Twelve spin-½ bosons on Haldane's sphere at 2l = 7 with V₀ repulsion, total spin 0

N = 12 spin-½ bosons share the 8 orbitals of one Landau level on a sphere, a finite shell with l = 7/2. That is one flux quantum above the value 2l = (1/2) N of the bosonic integer Hall ν = 2 state. With n_m the number of pairs of angular momentum 2l − m (spin triplets for even m, singlets otherwise), and Haldane's pseudopotentials V_m as coefficients,
H = n₀.
Bound the lowest energy E with total spin S = 0.

Bounds are rounded outwards (lower ones down, upper ones up), and the certificate's constant down. Gaps come from the printed numbers.

The 8 numbers n_m ≥ 0 sum to 66, of which S(S + 1)/2 + 3N(N − 2)/8 = 45 are triplets. Spread evenly over the pair states they give 18.75, the mean energy of all 226,512 states with S = S_z = 0. The best S = 0 vector in 116,546 occupation states (14 s) gives E ≤ 8.68. Gaps to the upper bound are given as shares of the 10.07 gained below that mean.

Minimizing ⟨H⟩ over mean n_m, under conditions that every state obeys, bounds E from below. The rank-k density multipole has the square G_k = 12 + 2 Σ R_k(m) n_m ≥ 0, where the 6j symbol in R_k(m) = 8(−1)^m{7/2 7/2 7−m; 7/2 7/2 k} makes it a polynomial in x = (7 − m)(8 − m)/31.5 − 1: R₁ = x, R₂ = (63 x² + 2 x − 21)/40. The spin density gives G′_k = 36 + 2 (Σ_triplet − 3 Σ_singlet) R_k n_m ≥ 0.
The G_k with k ≤ 1 leave the bound at the trivial 0.
With G₁ and G₂ alone, the minimum 3.71 has n₀ = 145/39, n₁ = 21, n₂ = 333/13 and n₆ = 47/3, where R₂ ≈ 0.467, −0.333, −0.524, 0.810 and G₁ = G₂ = 0.
With G₁, …, G₃ alone, the minimum 6.08 has n₀ ≈ 6.08, n₁ = 21, n₂ = 188/13, n₄ = 203/11 and n₆ = 6, where R₃ ≈ 0.212, −0.515, −0.013, 0.403, −0.619 and G₁ = G₂ = G₃ = 0.
Each row gives the bound, and the multipole that its minimum violates most (relative to its constant term), both from unrounded n_m.
conditions | E ≥ | gap | worst multipole | time
G_k, k ≤ 1 | 0.00 | 86% | G₂ = −49 | <1 ms
G_k, k ≤ 2 | 3.71 | 49% | G₃ = −28 | <1 ms
G_k, k ≤ 3 | 6.08 | 26% | G′₁ = −32 | <1 ms
all G_k, G′_k | 6.81 | 19% | all ≥ 0 | 2 ms

A rounded certificate for the full linear program subtracts
0.275 G₁ + 0.237 G₂ + 0.084 G₃ + 0.023 G′₁ + 0.172 (triplets − 45)
from H, leaving the constant −0.2400 and pair energies ≥ 0.1060. So E ≥ 66·0.1060 − 0.2400 ≥ 6.75. The best trial state's excess of 1.93 over that sits, by unrounded values, in G₂ (32%), G₃ (27%), G′₁ (22%) and n₃ (14%), with the other 5% in smaller terms. The unrounded certificate, which isn't printed, proves the stronger 6.81.

In all, 6.81 ≤ E ≤ 8.68, with the lower bound from the unrounded certificate.

The mean n_m at each optimum, and the structure factor from all the unrounded n_m (uncertified):
m | x | spread evenly | linear program | best trial
0 | 0.78 | 18.75 | 6.82 | 8.68
1 | 0.33 | 9.75 | 18.00 | 14.91
2 | −0.05 | 13.75 | 18.00 | 17.79
3 | −0.37 | 6.75 | 0 | 2.09
4 | −0.62 | 8.75 | 17.18 | 15.00
5 | −0.81 | 3.75 | 0 | 2.54
6 | −0.94 | 3.75 | 3.00 | 3.54
7 | −1.00 | 0.75 | 3.00 | 1.45
G_k/12 for k = 1, …, 7, linear program: 0, 0, 0, 0.85, 1.17, 3.10, 1.54.
Best trial: 0.00, 0.21, 0.52, 0.86, 1.56, 2.38, 1.57.

The same conditions, spin by spin:
S | E ≥ | E ≤
0 | 6.81 | 8.68
1 | 6.99 | 9.14
2 | 7.33 | 9.64
3 | 7.84 | 10.22
4 | 8.53 | 11.04
5 | 9.58 | 12.02
6 | 10.97 | 13.01
The ground state must have S ≤ 4. A Zeeman term −B S_z forces S = 6 when B > 3.43, and can't when 0 ≤ B < 0.38.